Closed-form bounds for a C₁₉H₁₅ radical with three hexagons in the Hubbard model

The molecule is C₁₉H₁₅, with the SMILES [CH2]C(=Cc1cccc2ccccc12)c1ccccc1. Its 19 carbons, numbered in that order, have one π orbital each, and the 21 bonds are 1–2–…–13, 14–15–16–17–18–19, 2–14, 4–13, 8–13 and 14–19. The Hamiltonian is H = −t Σ hᵢⱼ + U Σ nᵢ↑nᵢ↓, where hᵢⱼ = Σσ (c†ᵢσ cⱼσ + h.c.) hops along a bond. Here t = 1 and U = 3, so energies are in units of t.

We bracket E₀, the lowest energy of this finite lattice model with 19 π electrons, from the bond graph and its spectrum. Working figures are rounded, while bounds come from interval arithmetic.

Bounds are rounded outwards (lower ones down, upper ones up), and working figures to the nearest. Gaps and percentages come from the printed bounds, and a percentage after “at least” is rounded down.

The graph is bipartite, with the 10 atoms 1, 3, 5, 7, 9, 11, 13, 14, 16 and 18 on one sublattice and nine on the other, so by Lieb's theorem the ground state has spin 1/2. Its adjacency matrix A has one zero eigenvalue, and the others are ±x, where y = x² solves y⁹ − 21y⁸ + 182y⁷ − 851y⁶ + 2360y⁵ − 4019y⁴ + 4200y³ − 2597y² + 861y − 116 = 0. So x = 2.3887, 2.1874, 1.7622, 1.5607, 1.3400, 1 (twice), 0.8732 and 0.6406. Dropping the repulsion gives E₀ ≥ −2Σx ≥ −25.506.

At half filling the repulsion equals 1.5Σ(nᵢ − 1)². Give each atom all of its repulsion and half of each hop. Its d neighbours act as one orbital with hopping √d/2, so that star's lowest energy is 0.75 − √(0.5625 + d). With one of degree 1, 13 of degree 2 and five of degree 3, E₀ ≥ −0.5000 − 13×0.8508 − 5×1.1375 = −17.2479.

Langer and Mattis's bound splits H − 14.25 by spin, into two copies of Tσ + 0.75Σsᵢ(nᵢσ − ½), where Tσ is one spin's hopping and sᵢ = 2nᵢ,−σ − 1 = ±1 is conserved. With s the diagonal matrix of those signs, each is at least −½tr√(A² + 0.5625 − 0.75(As + sA)). Changing sign on one sublattice reverses only the last term, so by concavity it can be dropped:
E₀ ≥ 14.25 − tr√(A² + 0.5625) ≈ 14.25 − 2(2.5037 + 2.3124 + 1.9152 + 1.7316 + 1.5356 + 2×1.2500 + 1.1511 + 0.9863) − 0.75 = −15.7718, and the certified bound is E₀ ≥ −15.772.

Counting closed walks avoids the eigenvalues. From tr A² = 42, Jensen's inequality gives E₀ ≥ 14.25 − 19√(42/19 + 0.5625) ≥ −17.390. The graph has 21 bonds, 28 two-bond paths, 37 three-bond paths, five three-armed stars and three 6-cycles, so tr A⁴ = 2×21 + 4×28 = 154 and tr A⁶ = 2×21 + 12×28 + 6×37 + 12×5 + 12×3 = 696. The Gauss rule with these moments of y = x² has nodes at the roots of 581y² − 3378y + 2758, 0.9825 and 4.8316, with weights 12.9382 and 6.0618. It can only overestimate √(y + 0.5625), whose fourth derivative is negative, so E₀ ≥ −15.911, which recovers 91% of the 1.618 that Jensen lost.

For upper bounds, let the two spins fill the negative levels of −A with opposite staggered potentials ±Δ. At Δ = 0.9, with ω = √(x² + Δ²), each eigenvalue ±x contributes −x²/ω to the hopping energy and Δ/ω to the total staggered moment.

x | eigenvalues | ω | x²/ω | Δ/ω
2.3887 | 2 | 2.553 | 2.235 | 0.353
2.1874 | 2 | 2.365 | 2.023 | 0.381
1.7622 | 2 | 1.979 | 1.569 | 0.455
1.5607 | 2 | 1.802 | 1.352 | 0.499
1.3400 | 2 | 1.614 | 1.113 | 0.558
1.0000 | 4 | 1.345 | 0.743 | 0.669
0.8732 | 2 | 1.254 | 0.608 | 0.718
0.6406 | 2 | 1.105 | 0.371 | 0.814
0.0000 | 1 | 0.900 | 0.000 | 1.000

The hopping energy is −21.514, and the moment per atom is m = 0.5912. Each atom's double occupancy is (1 − mᵢ²)/4, and uneven moments only lower the total, so this spin-density wave's repulsion is at most 14.25(1 − m²) ≈ 9.269, and E₀ ≤ −12.244. A self-consistent unrestricted determinant reaches −12.309, with |n↑ − n↓| = 0.81 (1), 0.66 (3), 0.61 (7), 0.60 (5), 0.59 (9), 0.58 (12, 15, 19), 0.57 (6, 10, 11, 17), 0.56 (16, 18), 0.51 (2), 0.49 (4), 0.48 (14), 0.47 (13) and 0.46 (8) on the atoms in brackets.

A product of singlets puts the six-electron ground state on the hexagons {4, 5, 6, 7, 8, 13} and {14, 15, 16, 17, 18, 19} (at most −4.4333 each) and the two-electron one on 2–3, 9–10 and 11–12 (1.5 − √6.25 = −1.0000 each), and leaves one electron on atom 1. The other six bonds average to zero, so E₀ ≤ −11.866.

With the unrestricted determinant, −15.772 ≤ E₀ ≤ −12.309, a gap of 28% of that state's binding energy from separate atoms. A matrix-product state of bond dimension 200 reaches −14.334, so at least 58% of that gap is on the upper side. The ground state is also a trial state at any other U′, with energy E₀ + (U′ − 3)D, where D = Σ⟨nᵢ↑nᵢ↓⟩. Langer and Mattis's bound is −21.469 at U′ = 1 and −10.871 at U′ = 6, so (−10.871 + 14.334)/3 ≤ D ≤ (−14.334 + 21.469)/2. The mean double occupancy D/19 therefore lies between 0.060 and 0.188.